Glauber dynamics of the Ising model with mixed couplings in a field on the centred square lattice

Every site of the centred square lattice (each corner site has 4 axial bonds and 4 diagonal bonds; each centre site has 4 diagonal bonds) has a spin + or −. A configuration's weight has a factor 5/3 per axial bond with equal spins, 9/10 per diagonal bond with equal spins and 3 per +. At rate 1 each site is redrawn given the rest. Bound the generator's least nonzero decay rate Δ, for all large periodic systems whose sides are multiples of 6 cells.

All bounds and ranges are rounded outwards (lower limits down, upper ones up). The percentage width comes from the printed bounds.

Dobrushin's bound. A one-site difference between two coupled copies heals at rate 1. It spreads to a neighbour no faster than its influence, the total variation by which it changes that neighbour's law. So Δ ≥ 1 − Σ influence. Throughout, outside neighbours are treated as independent, even if shared or adjacent, which only adds cases. A site's law, as one neighbour (the partner) changes, with one row for each value of its odds:
other neighbours | odds +:− without the partner | P(+) if the partner is +, − | influence (decimals rounded up)
corner site, axial bond (largest only):
axial +−−, diagonal ++++ | 59049:50000 | 19683/29683, 177147/427147 | 0.2484
axial +−−, diagonal +++− | 729:500 | 243/343, 2187/4687 | 0.2419
axial −−−, diagonal ++−− | 81:125 | 27/52, 243/868 | 675/2821
axial −−−, diagonal +−−− | 4:5 | 4/7, 12/37 | 64/259
axial −−−, diagonal −−−− | 80:81 | 400/643, 16/43 | 0.2500
corner site, diagonal bond (largest only):
axial +−−−, diagonal +++ | 19683:25000 | 177147/427147, 2187/4687 | 0.0519
axial +−−−, diagonal ++− | 243:250 | 2187/4687, 27/52 | 0.0527
axial +−−−, diagonal +−− | 6:5 | 27/52, 4/7 | 19/364
axial +−−−, diagonal −−− | 40:27 | 4/7, 400/643 | 228/4501
axial −−−−, diagonal −−− | 8:15 | 12/37, 16/43 | 76/1591
centre site, diagonal bond:
diagonal +++ | 2187:1000 | 19683/29683, 243/343 | 0.0454
diagonal ++− | 27:10 | 243/343, 3/4 | 57/1372
diagonal +−− | 10:3 | 3/4, 100/127 | 19/508
diagonal −−− | 1000:243 | 100/127, 10000/12187 | 0.0332
With the largest influences rounded up, weighting corner and centre sites 4:1 multiplies each term by the neighbour's weight over the site's, and 1 − max(4·1/4 + 1·0.0454, 16·0.0527) is about −0.045, so it fails.

Pairs. Minus the generator is a sum H of projectors hₓ = 1 − (conditional average over site x), which commute unless adjacent, so H² ≥ H + Σ{h,h′} over bonds. Also {h,h′} ≥ −c(th + h′/t) for any t > 0, with c the two sites' maximal correlation given the rest. The largest distinct values:
bond | their odds without each other | joint weights | c²
axial | 59049:50000, 59049:50000 | [[3486784401,1771470000], [1771470000,2500000000]] | 0.0617
axial | 59049:50000, 80:81 | [[7873200,4782969], [4000000,6750000]] | 0.0621
axial | 4:5, 80:81 | [[1600,972], [1200,2025]] | 2073600²/(2572·3225·2800·2997) = 0.0618
axial | 80:81, 80:81 | [[6400,3888], [3888,6561]] | 0.0625
diagonal | 19683:25000, 2187:1000 | [[43046721,21870000], [60750000,25000000]] | 0.00235
diagonal | 243:250, 2187:1000 | [[531441,270000], [607500,250000]] | 0.00239
diagonal | 6:5, 2187:1000 | [[19683,10000], [18225,7500]] | 0.00237
diagonal | 40:27, 2187:1000 | [[78732,40000], [59049,24300]] | 0.00230
So c ≤ 1/4 on axial bonds and 0.0489 on diagonal bonds. Then weighting corner and centre sites 5:1 multiplies each term by the neighbour's weight over the site's, and 1 − max(4·1/4 + (4/5)·0.0489, 20·0.0489) is about −0.039, so it fails.

Clusters. A semidefinite program shares the products in H² among the bonds and the connected sets of k sites, so that each set's Σb{h,h′} + Σah is ≥ 0 for every boundary. Then Δ ≥ 1 − Σa, summed over the sets that contain a site.
k | shapes | boundary cases | Δ ≥ (each a constant) | Δ ≥ (each a depends on the neighbours) | unknowns in the latter | seconds
2 | 2 | 290 | fails (≈ −0.037) | 0.178 | 88 | 0.2
3 | 5 | 5908 | fails (≈ −0.0036) | 0.236 | 471 | 18
Without the positive products of non-neighbours, k = 3 gives 0.201.

Upper bound. Δ ≤ ⟨H²⟩/⟨H⟩ for any test function. Take Σεₓuₓ, with u = 1, −1 on +, − and ε changing sign across diagonal bonds only, of size 4:1 on corner and centre sites. With dₓ = hₓuₓ, the ratio is 1 + 2Σ_bonds Re(ε*ε′)⟨dd′⟩/Σ_sites |ε|²⟨d²⟩. Each average lies between its extremes over all boundary conditions of a surrounding patch:
patch | ⟨d²⟩ corner | ⟨d²⟩ centre | ⟨dd′⟩ axial | ⟨dd′⟩ diagonal | Δ ≤
14 sites (0.09 s) | 0.232 to 0.601 | 0.777 to 0.879 | −0.141 to −0.02 | 0.0103 to 0.0235 | 0.847
20 sites (1 s) | 0.244 to 0.537 | 0.826 to 0.876 | −0.0862 to −0.0219 | 0.0106 to 0.0214 | 0.817
Per cell, the last is 1 + (−64·0.0219 − 32·0.0106)/(16·0.537 + 0.876). So 0.236 ≤ Δ ≤ 0.817, a width of 71% of the upper bound.